Raising a lower bound a few operators at a time: 6 electrons in 5 orbitals of [CH₃CH₂···H···H]⁻ with H1 1.13 Å from C2 and 1.48 Å from H9

The reacting complex [CH₃CH₂···H···H]⁻, with H1 1.13 Å from C2 and 1.48 Å from H9, in a straight line. Bond lengths in Å: C2–H4 1.09. We keep 6 electrons in 5 localized RHF/6-31G* orbitals, and freeze the other 14. Filled in the mean field: 1 = σ(C2–H4), 2 = σ(H1–C2), 3 = s(H9). Empty: 4 = σ*(C2–H4), 5 = σ*(H1–C2).

Let a_p and b_p remove an up and a down electron from orbital p, and E_pq = a_p†a_q + b_p†b_q. Then H = Σ h_pq E_pq + ½ Σ (pq|rs) (E_pq E_rs − δ_qr E_ps) is defined by these rounded integrals, with h_pq = h_qp and (pq|rs) = (qp|rs) = (rs|pq). Any others are set to zero. That can drop small repulsion integrals, apart from their mean field, which we add to h. With that and the rounding, this H is only a model of the active space. Energies are in millihartree.
h11 = −2313, h22 = −2420, h33 = −1452, h44 = −1475, h55 = −1499, h12 = −151, h13 = 22, h14 = −206, h15 = 73, h23 = −46, h24 = −55, h25 = 44, h34 = 17, h35 = −156, h45 = 35
(11|11) = 684, (11|22) = 413, (11|33) = 186, (11|44) = 630, (11|55) = 378, (22|22) = 683, (22|33) = 280, (22|44) = 437, (22|55) = 613, (33|33) = 528, (33|44) = 189, (33|55) = 344, (44|44) = 632, (44|55) = 398, (55|55) = 626
(12|12) = 19, (14|14) = 154, (15|15) = 15, (23|23) = 9, (24|24) = 24, (25|25) = 145, (35|35) = 47, (45|45) = 18
(11|12) = 15, (11|13) = −4, (11|14) = −8, (11|15) = −13, (11|23) = −20, (11|24) = 28, (11|25) = −85, (11|34) = −9, (11|35) = 48, (11|45) = −5, (22|12) = 27, (22|13) = −8, (22|14) = 98, (22|15) = −22, (22|23) = −8, (22|24) = 7, (22|25) = −4, (22|34) = −4, (22|35) = 80, (22|45) = −5, (33|12) = 6, (33|14) = 18, (33|15) = −8, (33|23) = 17, (33|25) = 58, (33|34) = 10, (33|35) = −67, (33|45) = −8, (44|12) = 10, (44|15) = −10, (44|23) = −23, (44|24) = 19, (44|25) = −95, (44|34) = −8, (44|35) = 51, (55|12) = 18, (55|13) = −7, (55|14) = 88, (55|15) = −17, (55|23) = 9, (55|25) = 53, (55|35) = 63
(12|14) = 9, (12|15) = −15, (12|24) = 17, (12|45) = −14, (14|23) = −9, (14|24) = −6, (14|25) = −38, (14|35) = 15, (15|24) = −14, (15|45) = 14, (23|25) = 32, (24|34) = −4, (24|45) = −18, (25|45) = −5, (34|35) = −4

E₀ is the lowest energy of this finite-basis H for 6 electrons with total spin 0. ⟨H⟩ is linear in the moments γ_pq = ⟨E_pq⟩ and Γ(pq|rs) = ⟨E_pq E_rs⟩ − δ_qr γ_ps, the spin-free one- and two-electron reduced density matrices (RDMs). As H is real, we can take the state to be real, with γ_pq = γ_qp and Γ(pq|rs) = Γ(rs|pq) = Γ(qp|sr). Minimizing ⟨H⟩ over all values of the moments that meet a chosen set of necessary conditions is a semidefinite program, and gives a lower bound (the variational 2-RDM method, or bootstrap).

Our operators are the excitations E_pq, the triplet excitations M_pq = √6 b_p†a_q, the singlet pairs S_pq = b_q a_p + b_p a_q, the triplet pairs T_pq = √6 a_q a_p, the hole pairs S† and T†, and c_p = √2 a_p and c†. The square roots only clear fractions. Averaging a state over all directions of its spin leaves γ and Γ unchanged, so we always do so, for trial states too. Then γ and Γ determine the averages of our operators' products. Normal ordering gives
⟨E_pq†E_rs⟩ = δ_pr γ_qs + Γ(qp|rs)
⟨M_pq†M_rs⟩ = 3δ_pr γ_qs − Γ(qp|rs) − 2Γ(qs|rp)
⟨S_pq†S_rs⟩ = Γ(pr|qs) + Γ(ps|qr)
⟨T_pq†T_rs⟩ = Γ(pr|qs) − Γ(ps|qr)
For holes, add 2δ_pq w_rs + 2δ_rs w_pq − δ_ps w_rq − δ_rq w_ps to each Γ(pq|rs), where w = δ − γ.

The N-representability conditions that we impose are:
- Sum rules, two for the number of electrons and one for the total spin: Σ γ_pp = 6, Σ_r Γ(pq|rr) = 5γ_pq and Σ_r Γ(pr|rq) = −γ_pq.
- Box bounds: 0 ≤ γ_pp ≤ 2, 0 ≤ Γ(pp|qq) ≤ 4, and any other γ is within ±1 and Γ within ±2.
- ⟨A†A⟩ ≥ 0 for each single operator A above.
- The square O†O has ⟨O†O⟩ ≥ 0 for every real combination O of the operators in a chosen basis, so that their moment matrix ⟨A†B⟩ is positive semidefinite. It has a block for each type of operator, and the constant 1 counts as type E. Complete blocks give the P (S, T), Q (S†, T†) and G (E, M) conditions.

This H is small enough to diagonalize, so we do that first. To make a trial state, we take the main kets of the exact lowest state, and optimize and round their amplitudes. This trial state, which we don't normalize, gives an upper bound. In its kets, pq creates the singlet pair a_p†b_q† + a_q†b_p†, and pp creates a_p†b_p†.
ψ = 200|11 22 33⟩ − 18|22 33 44⟩ − 16|11 33 55⟩ − 5|11 22 55⟩ − 2|11 33 44⟩ − 2|12 33 44⟩ − 2|12 33 45⟩ − 2|14 22 35⟩ + 2|14 25 33⟩ + 2|33 44 55⟩
Its energy is U ≈ −7043.886, and its correlation energy, counted from its first ket, is 29. The orbitals hold 1.98, 1.99, 2.00, 0.02 and 0.02 electrons, each rounded separately. By the gap we mean U minus the lower bound, and by a gain or loss a rise or fall of the lower bound. We also solve with complete blocks beforehand, and use that bound and E₀ to judge our progress and decide when to stop.

We start from 31 operators, and add 20 by a quick search that, after each solve, takes the candidate with the highest estimated gain per operator. That gives this basis:
Complete blocks: c, c†
Block E: 1, E11, E14, E22, E25, E32, E33, E34, E35, E41, E44, E52, E55
Block M: all but M13, M23, M32, M34, M45, M51, M52 and M53
Block S: S11, S22, S33, S44, S55
Block S†: S11†, S22†, S25†, S33†, S44†, S55†
The bound is then −7063.70.

At each step we look for single operators or small groups that would rule out the current minimizer, and shortlist them, mainly by cheap estimates that use ψ. We try each candidate by solving again, and keep the one that raises the bound most per operator. Those that we show or work through are picked afterwards: the winner, and a sample that favours large gains and violations. Choices are made before rounding, and ties or very near ties are broken arbitrarily. Gains, losses and computed bounds follow from the rounded gaps, so a very small gain or loss shows as zero. Moments, matrix entries, weights and other diagnostics are each rounded from unrounded values, so they can disagree in the last digits, or show as zero when small. Numbers are computed in floating point unless they are called proved. Proved bounds are rounded outwards, and the windows between them come from the printed numbers, as do percentages. By the minimizer we mean the optimal moments, taken near their analytic centre if they aren't unique.

The dual solution is a certificate: it writes ⟨H⟩ as the bound plus nonnegative terms, such as weighted squares. A term's slack is its value in ψ, so the slacks add up to the gap and show where the bound, or ψ, falls short. In a tight certificate, an operator's square can therefore have a large weight only if the operator nearly annihilates ψ. A certificate's split into squares isn't unique, so squares that we quote in different places can come from different splits. If a square averages to −v at the minimizer, forcing it up to zero should raise the bound by about kv²/2, where k is its stiffness. A new operator often gains more than that, since it allows other squares too. One extra solve gives the stiffness of every square: 1/k = gᵀ(∇²Φ)⁻¹g, where g is the gradient of that average with respect to the independent moments, and Φ = −μ Σ log det is the interior-point solver's barrier, summed over the blocks and scalar inequalities, at the central path's point with μ = gap/200.

Step 1. The gap is 19.81. We try 48 candidates, and show 7.
(a) The minimizer has Γ(15|24) = 0.30 (0.00 in ψ; coefficient −28 in ⟨H⟩, counting every term with this moment). For A = M14, B = M25, C = M41 and D = M52,
⟨A†A⟩ = 3γ44 − 2Γ(11|44) − Γ(14|41) = 0.06
⟨A†B⟩ = −2Γ(12|54) − Γ(14|52) = −0.07, ⟨B†B⟩ = 3γ55 − 2Γ(22|55) − Γ(25|52) = 0.09
⟨A†C⟩ = −3Γ(14|14) = 0.59, ⟨B†C⟩ = −Γ(14|25) − 2Γ(15|24) = −0.68, ⟨C†C⟩ = 3γ11 − 2Γ(11|44) − Γ(14|41) = 5.91
⟨A†D⟩ = −Γ(14|25) − 2Γ(15|24) = −0.68, ⟨B†D⟩ = −3Γ(25|25) = 0.69, ⟨C†D⟩ = −2Γ(12|54) − Γ(14|52) = −0.07, ⟨D†D⟩ = 3γ22 − 2Γ(22|55) − Γ(25|52) = 5.88
So O = A − B − 0.2C + 0.2D has ⟨O†O⟩ = −0.29, against 0.13 in ψ.
Adding M52 would give the enlarged matrix the lowest eigenvalue −0.16, whose eigenvector's square has stiffness 50, which suggests a gain of 0.64. It gains 6.29.
(b) The minimizer has Γ(34|35) = 0.16 (0.00 in ψ; coefficient −8 in ⟨H⟩) and Γ(14|35) = −0.13 (−0.04 in ψ; coefficient 30 in ⟨H⟩). For A = E35, B = E43 and C = E41,
⟨A†A⟩ = γ55 + Γ(35|53) = 0.0155
⟨A†B⟩ = Γ(34|35) = 0.161, ⟨B†B⟩ = γ33 + Γ(34|43) = 1.98
⟨A†C⟩ = Γ(14|35) = −0.126, ⟨B†C⟩ = γ13 + Γ(14|43) = 0.00, ⟨C†C⟩ = γ11 + Γ(14|41) = 1.97
So O = A − 0.1B + 0.06C has ⟨O†O⟩ = −0.0049, against 0.024 in ψ.
Adding E43 would give eigenvalue −0.015 and stiffness 1200, so we expect 0.14. It gains 0.80.
Gains from other candidates: E53 → 2.27; M23 → 1.88; M32 → 2.92; S25 → 0.85; S23† → 1.86.
We keep M52, which moves an electron from σ(H1–C2) to σ*(H1–C2) and flips its spin. To see why M25 and M52 go together, note that M25|11 33 55⟩ = −M52|11 22 33⟩. These kets have amplitudes −16 and 200 in ψ, so they cancel in M25 − 0.08 M52. Its square averages to 0.00065 in ψ, against 0.039 for M25 alone. The new certificate has M52 in the square of M25 + 0.33 M11 + 0.32 M55 − 0.1 M52 + …, with weight 111, and its cross terms with M52 supply 69 of the coefficient 145 of Γ(25|25) in ⟨H⟩.

Step 2. The gap is 13.52. We try 46 candidates, and show 10.
The off-diagonal moments that lower the minimizer's energy most, relative to ψ, are Γ(15|22) = 0.13 (0.00 in ψ; coefficient −44 in ⟨H⟩), Γ(22|35) = −0.033 (0.000 in ψ; coefficient 160 in ⟨H⟩), Γ(25|25) = −0.190 (−0.159 in ψ; coefficient 145 in ⟨H⟩) and γ24 = 0.034 (0.000 in ψ; coefficient −110 in ⟨H⟩).
The minimizer has Γ(13|43) = 0.066 (0.00 in ψ; coefficient 0 in ⟨H⟩), γ33 = 1.98, γ44 = 0.03, Γ(13|31) = −1.97 and Γ(34|43) = −0.01. For O = E13 − E34,
⟨O†O⟩ = [γ33 + Γ(13|31)] + [γ44 + Γ(34|43)] − 2Γ(13|43) = 0.010 + 0.020 − 0.132 = −0.102, against 0.018 in ψ.
Adding E13 would give eigenvalue −0.075 and stiffness 11, so we expect 0.03. It gains 0.15. The new minimizer satisfies this square mainly by moving Γ(13|43) from 0.066 to −0.007.
Other candidates:
add | lowest eigenvector of the enlarged matrix | eigenvalue −v | eigenvector's square in ψ | k | kv²/2 | gain
E15 | 0.7 E15 − 0.5 E35 − 0.3 E32 − 0.3 E25 + … | −0.010 | 0.0089 | 0.26 | <0.01 | 0.09
E53 | 0.7 E14 − 0.5 E34 + 0.4 E35 + 0.1 E53 + … | −0.024 | 0.019 | 3400 | 1.0 | 2.36
M23 | 0.7 M23 − 0.6 M14 − 0.3 M54 − 0.2 M11 + … | −0.53 | 0.030 | 0.69 | 0.10 | 1.68
M34 | 0.7 M34 − 0.6 M25 − 0.2 M11 + 0.2 M22 + … | −0.44 | 0.020 | 0.10 | 0.01 | 1.15
S25 | 0.7 S25 − 0.7 S44 − 0.06 S11 − 0.04 S55 + … | −0.077 | 0.0032 | 180 | 0.53 | 0.51
S45 | 0.8 S45 + 0.6 S55 − 0.1 S44 + 0.05 S22 + … | −0.036 | 0.0066 | 590 | 0.38 | 0.42
S13†, S24†, S35† | 0.7 S24† + 0.5 S35† + 0.5 S13† − 0.06 S11† + … | −0.28 | 0.007 | 0.55 | 0.02 | 3.45
S35† | 0.7 S35† + 0.5 S25† − 0.4 S33† − 0.3 S11† + … | −0.031 | 0.0042 | 1600 | 0.77 | 3.15
T25†, T35† | 0.7 T25† + 0.7 T35† | −0.043 | 0.0009 | 1200 | 1.1 | 1.49
We keep S35†, which puts a singlet pair into s(H9) and σ*(H1–C2). Since S35† puts an electron into the nearly full s(H9), it nearly annihilates ψ, and its square averages to only 0.0008 there. The new certificate has S35† in the square of S25† − 0.98 S33† + 0.85 S35† − 0.2 S22† + …, with weight 89.

Step 3. The gap is 10.37. We try 44 candidates.
Terms with most slack, taking at most one from each block: the square of M25 − 0.92 M22 − 0.74 M24 + 0.7 M21 + … with weight 14 has 1.8; the square of E35 + 0.87 E14 − 0.66 E32 − 1.18 + … with weight 103 has 1.7.
As a check, we then solve for each operator not yet in block E, with these gains: E12 → 0.99; E13 → 0.12; E15 → 0.06; E21 → 0.47; E23 → 0.45; E24 → 0.22; E31 → 1.04; E42 → 0.31; E43 → 0.55; E45 → 0.26; E51 → 0.17; E53 → 1.97; E54 → 0.35.
And for each not yet in block M: M13 → 0.25; M23 → 0.33; M32 → 0.94; M34 → 0.60; M45 → 1.03; M51 → 0.25; M53 → 0.52.
And for each not yet in block S: S12 → 0.00; S13 → 0.00; S14 → 0.00; S15 → 0.07; S23 → 0.44; S24 → 0.00; S25 → 0.43; S34 → 0.00; S35 → 0.13; S45 → 0.15.
And for each not yet in block S†: S12† → 0.42; S13† → 0.12; S14† → 0.36; S15† → 1.12; S23† → 0.74; S24† → 0.14; S34† → 0.33; S45† → 0.80.
The best of these is also the best of our candidates. We keep E53, which moves an electron from s(H9) to σ*(H1–C2).

Step 4. The gap is 8.40. We try 43 candidates, and show 14.
(a) The minimizer has Γ(12|55) = −0.020 (0.000 in ψ; coefficient 36 in ⟨H⟩) and γ12 = 0.010 (0.002 in ψ; coefficient −302 in ⟨H⟩). For A = S25† and B = S15†,
⟨A†A⟩ = 2 − γ22 − γ55 + Γ(22|55) + Γ(25|52) = 0.001
⟨A†B⟩ = −γ12 + Γ(12|55) + Γ(15|52) = −0.018, ⟨B†B⟩ = 2 − γ11 − γ55 + Γ(11|55) + Γ(15|51) = 0.012
So O = A + 0.8B has ⟨O†O⟩ = −0.020, against 0.0095 in ψ.
Adding S15† would give eigenvalue −0.017 and stiffness 0.87, so we expect less than 0.01. It gains 0.95.
(b) The minimizer has Γ(24|54) = 0.038 (0.00 in ψ; coefficient −36 in ⟨H⟩), γ44 = 0.025, γ55 = 0.023, Γ(22|44) = 0.030, Γ(24|42) = −0.02, Γ(44|55) = 0.028 and Γ(45|54) = −0.01. For O = M24 + M45,
⟨O†O⟩ = [3γ44 − 2Γ(22|44) − Γ(24|42)] + [3γ55 − 2Γ(44|55) − Γ(45|54)] − 6Γ(24|54) = 0.035 + 0.023 − 0.228 = −0.170, against 0.047 in ψ.
Adding M45 would give eigenvalue −0.16 and stiffness 5.5, so we expect 0.07. It gains 1.07.
(c) The minimizer has γ45 = −0.021 (0.001 in ψ; coefficient 70 in ⟨H⟩) and Γ(34|53) = 0.014 (−0.001 in ψ; coefficient −8 in ⟨H⟩). For A = S35† and B = S34†,
⟨A†A⟩ = 2 − γ33 − γ55 + Γ(33|55) + Γ(35|53) = 0.001
⟨A†B⟩ = −γ45 + Γ(33|45) + Γ(34|53) = 0.018, ⟨B†B⟩ = 2 − γ33 − γ44 + Γ(33|44) + Γ(34|43) = 0.005
So O = A − 0.9B has ⟨O†O⟩ = −0.027, against 0.0019 in ψ.
Adding S34† would give eigenvalue −0.023 and stiffness 0.29, so we expect less than 0.01. It gains 0.37.
Gains from other candidates: E23 → 0.54; E45 → 0.35; M23 → 0.18; M34 → 0.51; S25 → 0.43; S12† → 0.39; S14† → 0.18; S23† → 0.76; S45† → 0.69; T13† and T23† → 0.46; T15† and T25† → 0.84.
We keep M45, which moves an electron from σ*(H1–C2) to σ*(C2–H4) and flips its spin. Since M45 takes an electron from the nearly empty σ*(H1–C2), it nearly annihilates ψ, and its square averages to only 0.043 there. The new certificate has M45 in the square of M55 − 0.95 M45 + 0.83 M15 − 0.77 M24 + …, with weight 5.8, and its cross terms with M45 supply −26 of the coefficient −36 of Γ(24|54) in ⟨H⟩.

Step 5. The gap is 7.33. We try 43 candidates, and show 10.
Terms with most slack: the square of M22 − 0.91 M25 − 0.85 M21 − 0.55 M11 + … with weight 25 has 1.2; the square of E25 + 0.85 E32 − 0.68 E14 + 1.22 + … with weight 134 has 0.6.
Off the diagonal, the energy is lowered most by γ35 = 0.017 (0.000 in ψ; coefficient −312 in ⟨H⟩), Γ(15|22) = 0.06 (0.00 in ψ; coefficient −44 in ⟨H⟩), Γ(33|35) = 0.018 (0.000 in ψ; coefficient −134 in ⟨H⟩) and Γ(15|24) = 0.09 (0.00 in ψ; coefficient −28 in ⟨H⟩).
The minimizer has Γ(23|45) = 0.36 (0.00 in ψ; coefficient 0 in ⟨H⟩), γ22 = 1.98, γ55 = 0.02, Γ(23|32) = −1.98 and Γ(45|54) = −0.01. For O = E32 − E45,
⟨O†O⟩ = [γ22 + Γ(23|32)] + [γ55 + Γ(45|54)] − 2Γ(23|45) = 0.00 + 0.01 − 0.72 = −0.71, against 0.017 in ψ.
Adding E45 would give eigenvalue −0.35 and stiffness 0.22, so we expect 0.01. It gains 0.12.
Other candidates:
add | eigenvector | −v | in ψ | k | kv²/2 | gain
M32 | 0.7 M32 + 0.7 M45 − 0.1 M11 + 0.1 M44 + … | −0.35 | 0.027 | 0.21 | 0.01 | 0.77
M34 | 0.7 M34 + 0.7 M25 − 0.07 M45 − 0.06 M52 + … | −0.72 | 0.010 | 0.057 | 0.01 | 0.44
M51 | 0.7 M24 − 0.4 M15 − 0.4 M25 + 0.06 M51 + … | −0.022 | 0.041 | 170 | 0.04 | 0.16
M53 | 0.8 M35 + 0.6 M14 − 0.1 M33 − 0.06 M53 + … | −0.021 | 0.022 | 220 | 0.05 | 0.57
S23 | S44 − 0.1 S23 + 0.09 S11 + 0.04 S55 + … | −0.018 | 0.027 | 1200 | 0.19 | 0.23
S35 | 0.7 S44 + 0.7 S35 + 0.07 S11 + … | −0.034 | 0.0080 | 83 | 0.05 | 0.07
S23† | 0.8 S23† − 0.6 S11† − 0.2 S22† + 0.1 S33† + … | −0.037 | 0.010 | 570 | 0.39 | 0.58
S24† | 0.7 S35† − 0.7 S24† + … | −0.35 | 0.007 | 0.22 | 0.01 | 0.02
T15†, T25† | 0.8 T25† + 0.6 T15† | −0.031 | 0.012 | 860 | 0.41 | 0.65
We keep M32, which moves an electron from σ(H1–C2) to s(H9) and flips its spin. The new certificate has M32 in the square of M32 + 0.78 M22 + 0.58 M31 + 0.1 M12 + …, with weight 17, and its cross terms with M32 supply −6.7 of the coefficient −16 of Γ(13|22) in ⟨H⟩.

Step 6. The gap is 6.56. We try 41 candidates, and show 12.
(a) The minimizer has Γ(13|42) = 0.06 (0.00 in ψ; coefficient 0 in ⟨H⟩) and Γ(14|32) = 0.034 (0.000 in ψ; coefficient −18 in ⟨H⟩). For A = M34, B = M12 and C = M21,
⟨A†A⟩ = 3γ44 − 2Γ(33|44) − Γ(34|43) = 0.01
⟨A†B⟩ = −Γ(12|43) − 2Γ(13|42) = −0.060, ⟨B†B⟩ = 3γ22 − 2Γ(11|22) − Γ(12|21) = 0.04
⟨A†C⟩ = −Γ(12|34) − 2Γ(14|32) = −0.03, ⟨B†C⟩ = −3Γ(12|12) = −0.03, ⟨C†C⟩ = 3γ11 − 2Γ(11|22) − Γ(12|21) = 0.03
So O = A + 0.8B + 0.6C has ⟨O†O⟩ = −0.11, against 0.041 in ψ.
Adding M34 would give eigenvalue −0.10 and stiffness 0.78, so we expect less than 0.01. It gains 0.61.
(b) The minimizer has Γ(12|45) = 0.009 (0.001 in ψ; coefficient −28 in ⟨H⟩) and γ44 = 0.023 (0.018 in ψ). For A = T14† and B = T25†,
⟨A†A⟩ = 6 − 3γ11 − 3γ44 + Γ(11|44) − Γ(14|41) = 0
⟨A†B⟩ = Γ(12|45) − Γ(15|42) = 0.013, ⟨B†B⟩ = 6 − 3γ22 − 3γ55 + Γ(22|55) − Γ(25|52) = 0
So O = A − B has ⟨O†O⟩ = −0.026, against 0.0012 in ψ.
Adding T14† and T25† would give eigenvalue −0.013 and stiffness 1500, so we expect 0.13. They gain 0.16.
Gains from other candidates: E12 → 0.11; E31 → 0.05; E42 → 0.43; E45 → 0.13; S14 → 0.02; S23 → 0.22; S14† → 0.40; S23† → 0.39; S34† → 0.18; T34† and T35† → 0.20.
We keep M34, which moves an electron from σ*(C2–H4) to s(H9) and flips its spin.

Step 7. The gap is 5.95. We try 41 candidates, and show 14.
Slack in each block or other part of the certificate, leaving out any that rounds to zero: single operators 0.2, E 0.8, M 4.1, S 0.3, S† 0.6.
(a) The minimizer has Γ(34|35) = 0.07 (0.00 in ψ; coefficient −8 in ⟨H⟩) and Γ(24|34) = 0.07 (0.00 in ψ; coefficient −8 in ⟨H⟩). For A = M34, B = M35, C = M53 and D = M42,
⟨A†A⟩ = 3γ44 − 2Γ(33|44) − Γ(34|43) = 0.0092
⟨A†B⟩ = 3γ45 − 2Γ(33|45) − Γ(34|53) = −0.0031, ⟨B†B⟩ = 3γ55 − 2Γ(33|55) − Γ(35|53) = 0.012
⟨A†C⟩ = −3Γ(34|35) = −0.207, ⟨B†C⟩ = −3Γ(35|35) = 0.24, ⟨C†C⟩ = 3γ33 − 2Γ(33|55) − Γ(35|53) = 5.94
⟨A†D⟩ = −3Γ(24|34) = −0.21, ⟨B†D⟩ = −Γ(24|35) − 2Γ(25|34) = 0.03, ⟨C†D⟩ = −2Γ(23|54) − Γ(24|53) = 0.01, ⟨D†D⟩ = 3γ22 − 2Γ(22|44) − Γ(24|42) = 5.90
So O = A − 0.6B + 0.06C + 0.04D has ⟨O†O⟩ = −0.012, against 0.022 in ψ.
Adding M53 would give eigenvalue −0.018 and stiffness 30, so we expect less than 0.01. It gains 0.42.
(b) The minimizer has Γ(13|43) = 0.025 (0.000 in ψ; coefficient 0 in ⟨H⟩), γ33 = 1.996, γ44 = 0.023, Γ(11|33) = 3.954, Γ(13|31) = −1.98, Γ(33|44) = 0.038 and Γ(34|43) = −0.018. For O = M34 + 0.7 M13,
⟨O†O⟩ = [3γ44 − 2Γ(33|44) − Γ(34|43)] + 0.49[3γ33 − 2Γ(11|33) − Γ(13|31)] − 4.2Γ(13|43) = 0.011 + 0.029 − 0.105 = −0.065, against 0.027 in ψ.
Adding M13 would give eigenvalue −0.067 and stiffness 4.0, so we expect 0.01. It gains 0.08.
(c) The minimizer has Γ(55|55) = 0.019 (0.014 in ψ) and γ15 = 0.07 (0.00 in ψ; coefficient 146 in ⟨H⟩). For A = M55 and B = M51,
⟨A†A⟩ = 3γ55 − 3Γ(55|55) = 0.0007
⟨A†B⟩ = 3γ15 − 3Γ(15|55) = 0.20, ⟨B†B⟩ = 3γ11 − 2Γ(11|55) − Γ(15|51) = 5.90
So O = A − 0.03B has ⟨O†O⟩ = −0.0060, against 0.010 in ψ.
Adding M51 would give eigenvalue −0.033 and stiffness 340, so we expect 0.19. It gains 0.39.
Gains from other candidates: E15 → 0.11; E23 → 0.27; E42 → 0.21; E43 → 0.23; E51 → 0.20; S45 → 0.25; S12† → 0.03; S14† → 0.31; S24† → 0.03; T13†, T15† and T24† → 0.11; T34† and T35† → 0.15.
We keep M53, which moves an electron from s(H9) to σ*(H1–C2) and flips its spin. Note that M35|11 22 55⟩ = −M53|11 22 33⟩. These kets have amplitudes −5 and 200 in ψ, so they cancel in M35 − 0.025 M53. Its square averages to 0.000033 in ψ, against 0.0037 for M35 alone.

Step 8. The gap is 5.53. We try 39 candidates, and show 13.
(a) The minimizer has Γ(24|34) = 0.07 (0.00 in ψ; coefficient −8 in ⟨H⟩). For A = S23†, B = S11† and C = S44†,
⟨A†A⟩ = 2 − γ22 − γ33 + Γ(22|33) + Γ(23|32) = 0.002
⟨A†B⟩ = 2Γ(12|13) = −0.004, ⟨B†B⟩ = 4 − 4γ11 + 2Γ(11|11) = 0.037
⟨A†C⟩ = 2Γ(24|34) = 0.136, ⟨B†C⟩ = 2Γ(14|14) = −0.36, ⟨C†C⟩ = 4 − 4γ44 + 2Γ(44|44) = 3.95
So O = A − 0.7B − 0.1C has ⟨O†O⟩ = −0.012, against 0.0054 in ψ.
Adding S23† would give eigenvalue −0.011 and stiffness 1200, so we expect 0.07. It gains 0.15.
(b) The minimizer has γ15 = 0.07 (0.00 in ψ; coefficient 146 in ⟨H⟩) and Γ(11|15) = 0.07 (0.00 in ψ; coefficient −26 in ⟨H⟩). For A = M55, B = M11 and C = M51,
⟨A†A⟩ = 3γ55 − 3Γ(55|55) = 0.001
⟨A†B⟩ = −Γ(11|55) − 2Γ(15|51) = 0.000, ⟨B†B⟩ = 3γ11 − 3Γ(11|11) = 0.006
⟨A†C⟩ = 3γ15 − 3Γ(15|55) = 0.22, ⟨B†C⟩ = −3Γ(11|15) = −0.22, ⟨C†C⟩ = 3γ11 − 2Γ(11|55) − Γ(15|51) = 5.90
So O = A − 0.7B − 0.06C has ⟨O†O⟩ = −0.020, against 0.027 in ψ.
Adding M51 would give eigenvalue −0.033 and stiffness 360, so we expect 0.20. It gains 0.36.
Gains from other candidates: E24 → 0.17; M13 → 0.07; M23 → 0.31; S12, S23 and S45 → 0.49; S14 → 0.01; S23 and S25 → 0.14; S25 → 0.04; S12† → 0.02; S14† → 0.36; S24† → 0.01; S34† → 0.10.
We keep M51, which moves an electron from σ(C2–H4) to σ*(H1–C2) and flips its spin.

Step 9. The gap is 5.17. We try 38 candidates, and show 10.
Terms with most slack: the square of M14 − 0.97 M25 − 0.88 M21 + 0.61 M22 + … with weight 13 has 1.0; the square of E25 − 0.58 E44 − 0.58 E11 + 0.39 + … with weight 207 has 0.32; the square of S22† − 0.69 S25† − 0.44 S33† − 0.26 S35† + … with weight 103 has 0.25.
Off the diagonal, the energy is lowered most by γ35 = 0.009 (0.000 in ψ; coefficient −312 in ⟨H⟩), Γ(11|25) = 0.013 (0.000 in ψ; coefficient −170 in ⟨H⟩) and Γ(15|24) = 0.07 (0.00 in ψ; coefficient −28 in ⟨H⟩).
add | eigenvector | −v | in ψ | k | kv²/2 | gain
E23 | 0.8 E14 − 0.6 E23 + 0.2 E32 + 0.07 E41 + … | −0.013 | 0.0039 | 700 | 0.06 | 0.23
M13 | 0.6 M34 + 0.5 M13 − 0.5 M24 − 0.2 M25 + … | −0.037 | 0.025 | 7.7 | 0.01 | 0.06
M23 | 0.8 M14 − 0.6 M23 − 0.3 M32 + 0.1 M22 + … | −0.035 | 0.014 | 1.0 | <0.01 | 0.35
S14 | 0.8 S55 + 0.6 S14 + 0.1 S44 + 0.07 S22 + … | −0.0039 | 0.0031 | 2700 | 0.02 | 0.03
S14, S25 | 0.6 S14 − 0.6 S25 + 0.5 S55 + 0.2 S44 + … | −0.0073 | 0.0028 | 5400 | 0.14 | 0.26
S14† | 0.7 S14† − 0.7 S33† − 0.2 S25† + 0.1 S35† + … | −0.028 | 0.0015 | 14 | 0.01 | 0.50
S23† | 0.7 S23† − 0.7 S11† − 0.08 S44† − 0.06 S22† + … | −0.0094 | 0.0043 | 1300 | 0.06 | 0.15
S34† | 0.7 S34† − 0.4 S22† − 0.4 S35† + 0.4 S25† + … | −0.0033 | 0.0019 | 7800 | 0.04 | 0.11
T14†, T23† | 0.7 T14† + 0.7 T23† | −0.030 | 0.0003 | 12 | 0.01 | 0.01
T15†, T25† | 0.9 T25† + 0.4 T15† | −0.0088 | 0.0052 | 5200 | 0.20 | 0.48
We keep S14†, which puts a singlet pair into σ(C2–H4) and σ*(C2–H4).

In tables, O combines the new operators, and perhaps some already in the basis, so that its square has a negative average at the minimizer.

Steps 10 to 19, showing only what we keep:
step | gap | add | O | ⟨O†O⟩ | in ψ | gain
10 | 4.67 | M23 | M14 − 0.7 M23 − 0.1 M41 | −0.044 | 0.023 | 0.36
11 | 4.31 | E21, E54 | E21 − E54 | −0.021 | 0.013 | 0.84
12 | 3.47 | E12 | E34 − 0.7 E12 | −0.020 | 0.0093 | 0.25
13 | 3.22 | E45 | E12 − E34 − E45 | −0.0050 | 0.014 | 0.20
14 | 3.02 | T14†, T25† | T14† − T25† | −0.026 | 0.0012 | 0.56
15 | 2.461 | E24 | E14 − 0.9 E24 + 0.4 E25 + 0.1 E41 | −0.0034 | 0.0021 | 0.101
16 | 2.360 | E42 | E34 − 0.7 E35 − 0.6 E24 − 0.04 E42 − 0.04 E53 | −0.0011 | 0.0037 | 0.121
17 | 2.239 | E15 | E14 − 0.9 E15 + 0.1 E41 − 0.03 E52 | −0.0025 | 0.0016 | 0.095
18 | 2.144 | S23† | S23† − 0.9 S11† − 0.1 S44† | −0.013 | 0.0014 | 0.109
19 | 2.035 | E23 | E14 + 0.8 E32 − 0.6 E23 + 0.3 E25 + 0.08 E41 | −0.0032 | 0.0036 | 0.103

With 21 operators added, the bound is −7045.818 and the gap is 1.932. We stop here, because little is left to gain in this way.

To judge what completing one block would gain, we can add up kv²/2 over the negative eigenvectors that it would have at the last minimizer:
block | lowest eigenvalue | Σ kv²/2 | gain
E | −0.0050 | 0.058 | 0.154
M | −0.014 | 0.002 | 0.012
S | −0.0032 | 0.058 | 0.084
S† | −0.017 | 0.039 | 0.171
T | 0.0021 | 0 | 0.000
T† | −0.0033 | 0.050 | 0.133
Completing every block, which gives all of P, Q and G, would leave a gap of 1.458. Adding the T1 and T2 conditions as well, ⟨O†O + OO†⟩ ≥ 0 for every cubic O, would leave 0.394.

To see which of the first 18 choices still matter, we take each out of the final basis in turn:
operators | gain when added | loss if removed now
M52 | 6.29 | 1.82
S35† | 3.15 | 0.131
E53 | 1.97 | 1.53
M45 | 1.07 | 0.009
M32 | 0.77 | 0.137
M34 | 0.61 | 0.084
M53 | 0.42 | 0.232
M51 | 0.36 | 0.042
S14† | 0.50 | 0.194
M23 | 0.36 | 0.111
E21, E54 | 0.84 | 0.932
E12 | 0.25 | 0.821
E45 | 0.20 | 0.631
T14†, T25† | 0.56 | 0.227
E24 | 0.101 | 0.184
E42 | 0.121 | 0.153
E15 | 0.095 | 0.146
S23† | 0.109 | 0.122

Call an orbital full if it holds over 1.5 electrons in ψ, empty if under 0.5, and otherwise half-full. This is what the bound loses when a whole class of operators is taken out of the basis, leaving aside the constant and any linear operators:
block | takes electrons from | puts them into | operators | loss
E | full | full | 7 | 3.76
E | empty | full | 6 | 24.31
E | full | empty | 4 | 24.13
E | empty | empty | 4 | 3.03
M | full | full | 8 | 16.64
M | empty | full | 6 | 4.47
M | full | empty | 6 | 4.05
M | empty | empty | 4 | 0.232
S | full, full | – | 3 | 0.609
S | empty, empty | – | 2 | 0.609
S† | – | full, full | 4 | 2.87
S† | – | empty, full | 3 | 0.355
S† | – | empty, empty | 2 | 2.42
T† | – | empty, full | 2 | 0.227

The sum-of-squares certificate for the conditions that we chose, rounded to rational numbers and verified in exact arithmetic, proves E₀ ≥ −7045.819. These are some of its main squares:
weight | operator | slack
444 | E14 + 0.14 E22 − 0.13 E25 + 0.12 E55 + … | 0.11
328 | E25 + 0.37 E32 − 0.29 E44 + 0.3 + … | 0.14
122 | E11 + 0.96 E44 + 0.51 E21 − 1.39 + … | 0.50
106 | M14 − 0.22 M25 − 0.09 M41 − 0.09 M44 + … | 0.07
74 | S22† − 0.5 S23† − 0.33 S35† − 0.32 S25† + … | 0.06
65 | M25 + 0.74 M35 − 0.22 M55 − 0.18 M22 + … | 0.06
The sum E22 + E55 counts the electrons in σ(H1–C2) and σ*(H1–C2) together, and that number fluctuates much less than its parts: its variance is 0.0034 in ψ, against 0.027 for E22 alone.

With the trial state, we have proved −7045.819 ≤ E₀ ≤ −7043.886, a window of 1.933, or 6.7% of ψ's correlation energy. Our earlier diagonalization gave E₀ ≈ −7044.279, so the lower bound is off by 1.540 and the upper by 0.393.